Exactly solvable pieces for the spin-1/2 Heisenberg model on the pendant-spin honeycomb lattice, J = (1, 1)

Spins 1/2 sit on the infinite honeycomb lattice with one extra site hanging from every site. Its 2D cell has four sites (A1, A2, B1, B2), and A2(−1,0) is A2 shifted by (−1,0) cells. Each cell's five bonds form two symmetry classes:
class 1, J₁ = 1: A1–A2, A1–A2(−1,0), A1–A2(0,−1) (making a connected net)
class 2, J₂ = 1: A1–B2, A2–B1 (to the pendant sites, making dimers)
H = Σ J Sᵢ·Sⱼ counts each bond once, with ħ = 1. Bound the ground-state energy per site, e.

Decimal bounds are rounded outwards (lower ones down, upper ones up). Gaps and percentages come from the printed numbers.

Let cₖ be the mean of ⟨S·S⟩ over class k. The classes have 3/4 and 1/2 bonds per site, so e = (3/4)c₁ + (1/2)c₂. An operator inequality on a small piece, averaged over its symmetry copies, constrains c₁ and c₂ in any state. Minimizing e under such constraints gives a lower bound. A piece's sites are numbered as listed, and a sum of spins shares its letter with its quantum number.

Single bonds allow −3/4 ≤ c₁, c₂ ≤ 1/4, so e ≥ −15/16, with the optimum c = (−3/4, −3/4).

Stars.
(a) On the two-arm star {A1, A2, B2}, K = S₂+S₃ and T = S₁+K give S₁·K = (1/2)T(T+1) − (1/2)K(K+1) − 3/8, with minimum −1 at (K, T) = (1, 1/2) (next 0 at (0, 1/2), then 1/2 at (1, 3/2)). Its bonds 1–2 (class 1) and 1–3 (class 2) give c₁ + c₂ ≥ −1, which the last optimum's −3/2 violates.
(b) On the three-arm star {A1, A2, B2, A2(−1,0)}, K = S₂+S₃+S₄ and T = S₁+K give S₁·K = (1/2)T(T+1) − (1/2)K(K+1) − 3/8, with minimum −5/4 at (K, T) = (3/2, 1) (next −3/4 at (1/2, 0), then 1/4 at (1/2, 1)). Its bonds 1–2, 1–4 (class 1) and 1–3 (class 2) give 2c₁ + c₂ ≥ −5/4, which the last optimum's −9/4 violates.
By (a) and (b), e = (1/4)(c₁ + c₂) + (1/4)(2c₁ + c₂) ≥ −1/4 − 5/16 = −9/16, now at c = (−1/4, −3/4).

Trial states give upper bounds.
Put A2 and B2 down and A1 and B1 up in every cell. Then 3 of 3 and 2 of 2 bonds are antiparallel, so c = (−1/4, −1/4) and e ≤ −5/16 = −0.3125.
On each antiparallel bond, with i up and j down, now apply exp(−2iθ SˣᵢSʸⱼ), and write s = sin θ, u = cos θ. These gates commute, and a partner of spin S shortens a site's mean spin by u^(2S). Summing 2S over a site's partners gives m = 4 (A1, A2) and 1 (B1, B2). With g = uᵐ⁻¹, a gated bond's ⟨S·S⟩ is multiplied by gᵢgⱼ + s(gᵢ + gⱼ):
  c₁ = −(1/4)u⁶ − (1/2)su³
  c₂ = −(1/4)u³ − (1/4)s − (1/4)su³
At s = 0.32, c ≈ (−0.3169, −0.3606) and e ≤ −0.4179.
Or isolate the bonds {A1, B2} and {A2, B1}, repeated in every cell. Rotation-averaged ground states make all other bonds vanish. So e ≤ (−2 × 3/4)/4 = −3/8 = −0.375.

Each row keeps the pieces above it, except in the last column. Gaps run from the exact fractions above to the −0.4179 of the gated state, relative to its magnitude.
pieces added | inequalities kept for these pieces (the strongest for each left side) | e ≥ | gap | e ≥ from these and single bonds
single bonds | 4 | −0.9375 | 124% | −0.9375
stars | 4 | −0.5625 | 35% | −0.5625
Of the inequalities kept in all rows together, two aren't printed above, as no bound in the table needs them.

So −0.5625 ≤ e ≤ −0.4179. The gated state leaves slack 0.3225 in (a) and 0.2556 in (b). Multiplied by 1/4 and 1/4, that is 56% and 44% of the gap of 0.1446. With e ≤ −0.4179, the inequalities above force c₁ ≤ −0.057.

Varying J₂ alone also uses:
  3c₁ ≥ −5/4, from equal weights on the three-arm star {A1, A2, A2(−1,0), A2(0,−1)}
  3c₁ + c₂ ≥ −3/2, from equal weights on the four-arm star {A1, A2, B2, A2(−1,0), A2(0,−1)}
The bound is then a broken line:
J₂ | optimal c | e ≥
0 to 1/2 | (−5/12, −1/4) | −5/16 − (1/8)J₂
1/2 to 2 | (−1/4, −3/4) | −3/16 − (3/8)J₂